Freezing one spin at a time: a lower bound for a 16-site piece of the square lattice in the Hubbard model

The sites, with one orbital each, lie on a square grid:

 1   2   3
 4   5   6   7
     8       9  10
    11  12  13  14
            15  16

The 20 nearest-neighbour bonds are 1–2–3, 4–5–6–7, 9–10, 11–12–13–14, 15–16, 1–4, 2–5, 3–6, 5–8, 7–9, 8–11, 9–13, 10–14, 13–15 and 14–16. The Hamiltonian is H = −Σ tᵢⱼhᵢⱼ + U Σ nᵢ↑nᵢ↓, where hᵢⱼ = Σσ (c†ᵢσ cⱼσ + h.c.) hops along a bond. The hopping tᵢⱼ is −0.2 on the diagonals 1–5, 2–4, 2–6, 3–5, 3–7, 4–8, 6–8, 6–9, 7–10, 8–12, 9–12, 9–14, 10–13, 12–15, 13–16 and 14–15, and 1 on the other bonds, with U = 1.

We bound E₀, the lowest energy of this finite lattice model with 14 electrons, from below using only 16×16 matrices.

Bounds are rounded outwards (lower ones down, upper ones up), unless marked “about”. Gaps and percentages come from the printed numbers.

The one-electron levels are −2.291, −2.233, −1.506, −1.378, −1.055, −0.995, −0.833, −0.495, −0.132, 0.309, 0.606, 0.953, 1.469, 1.674, 2.820 and 3.088, so 14 free electrons close a shell below a gap of 0.338. Minimizing the one-body part and the interaction separately gives about −20.58. From above, the best determinant found gives −17.508 and a matrix-product state of bond dimension 200 gives E₀ ≤ −17.762, a correlation energy of 0.254.

Every multiplet has a state with seven electrons of each spin. Write H = H↑ + H↓, where H↑ has the up spins' one-body terms and half of the interaction. The down electrons don't move in H↑ (a Falicov–Kimball model), so its minimum is found by freezing them on seven sites, raising those by 0.5, and filling the lowest seven levels. H↓ has the same minimum. There are 11,440 patterns, in 5,755 symmetry classes, and all were bounded in interval arithmetic in 0.4 s. These are the lowest eight and the highest two. A bond is cut if just one of its ends holds a frozen electron.

frozen on | equivalent patterns | nearest-neighbour bonds cut | moving electrons there | energy ≥
{1, 7, 10, 11, 13, 14, 15} | 2 | 11 | 2.09 | −9.0146
{1, 5, 7, 10, 11, 14, 15} | 2 | 15 | 2.12 | −9.0092
{2, 4, 7, 8, 12, 14, 15} | 1 | 16 | 2.24 | −9.0083
{1, 4, 7, 8, 12, 14, 15} | 2 | 13 | 2.22 | −9.0074
{1, 4, 7, 8, 12, 15, 16} | 1 | 10 | 2.19 | −9.0050
{2, 4, 7, 8, 11, 14, 15} | 2 | 14 | 2.28 | −9.0046
{1, 5, 7, 11, 12, 14, 15} | 2 | 15 | 2.24 | −9.0045
{1, 3, 7, 10, 11, 14, 15} | 2 | 13 | 2.09 | −9.0036
{3, 4, 6, 9, 10, 13, 14} | 2 | 9 | 2.76 | −8.8025
{3, 4, 5, 6, 9, 10, 15} | 2 | 10 | 2.75 | −8.7972

With {1, 7, 10, 11, 13, 14, 15} frozen, the filled levels are −2.216, −1.918, −1.306, −1.146, −0.944, −0.870 and −0.613, and the next is −0.237. Before rounding, the filled levels add up to the table's first energy, so E₀ ≥ 2×(−9.0146) = −18.0292. That closes 91% of the distance from −20.58 to the upper bound and leaves 105% of the correlation energy.

Nothing yet makes the frozen and the moving electrons share one density, as the two spins do at Sᶻ = 0 in any multiplet. Adding Σ wᵢ(nᵢ↑ − nᵢ↓) to H↑ and subtracting it from H↓ leaves H unchanged, and keeps the halves mirror images. A moving electron now pays wᵢ and a frozen one −wᵢ. The table gives mean densities per spin and site for the pattern above, each rounded on its own, and tuned values of w, with w₁ = 0.

equivalent sites | frozen | moving | trial state | w
1, 16 | 1/2 | 0.42 | 0.43 | 0
2, 14 | 1/2 | 0.41 | 0.42 | −0.01
3, 10 | 1/2 | 0.39 | 0.48 | 0.02
4, 15 | 1/2 | 0.40 | 0.43 | −0.01
5, 13 | 1/2 | 0.42 | 0.45 | 0.02
6, 9 | 0 | 0.58 | 0.46 | 0.03
7 | 1 | 0.31 | 0.41 | −0.01
8, 12 | 0 | 0.57 | 0.43 | 0.01
11 | 1 | 0.32 | 0.41 | 0

lowest patterns now | bonds cut | filled levels' sum ≥ | Σw over the pattern | energy ≥
{1, 5, 10, 11, 13, 14, 15} | 13 | −8.9284 | 0.04 | −8.9684
{1, 5, 6, 9, 11, 12, 14} | 15 | −8.8862 | 0.08 | −8.9662
{1, 7, 10, 11, 13, 14, 15} | 11 | −8.9552 | 0.01 | −8.9652
{1, 3, 5, 6, 8, 9, 12} | 12 | −8.8450 | 0.12 | −8.9650
{2, 3, 4, 5, 7, 11, 13} | 13 | −8.9344 | 0.03 | −8.9644
{2, 3, 4, 5, 7, 10, 11} | 11 | −8.9344 | 0.03 | −8.9644

So E₀ ≥ 2×(−8.9684) = −17.9368, and the gap shrinks by 35%, to 69% of the correlation energy. For other U and electron numbers N the same steps give:

U | N | a lowest pattern at w = 0 | bonds cut | E₀ ≥ | with tuned w | E₀ ≤ (determinant)
−4 | 14 | {2, 4, 6, 8, 9, 12, 14} | 18 | −39.202 | −38.992 | −36.064
0.5 | 14 | {2, 4, 7, 8, 11, 14, 15} | 14 | −19.221 | −19.169 | −19.044
2 | 14 | {1, 3, 7, 10, 11, 14, 15} | 13 | −16.230 | −15.982 | −14.463
4 | 14 | {1, 4, 7, 8, 12, 15, 16} | 10 | −13.956 | −13.417 | −10.066
8 | 14 | {1, 4, 7, 8, 12, 15, 16} | 10 | −11.947 | −11.060 | −7.126
16 | 14 | {1, 4, 8, 11, 12, 15, 16} | 6 | −10.575 | −9.681 | −6.150
1 | 8 | {3, 4, 10, 15} | 8 | −14.376 | −13.972 | −13.723
1 | 10 | {3, 4, 8, 10, 15} | 10 | −16.111 | −15.741 | −15.327
1 | 12 | {2, 3, 4, 10, 14, 15} | 10 | −17.368 | −17.110 | −16.623
1 | 16 | {1, 3, 5, 7, 10, 11, 13, 16} | 20 | −18.372 | −18.074 | −17.526
1 | 18 | {2, 3, 4, 7, 8, 10, 12, 14, 15} | 16 | −17.224 | −17.132 | −16.758
1 | 20 | {1, 2, 3, 5, 6, 8, 9, 11, 12, 16} | 9 | −15.440 | −15.257 | −14.943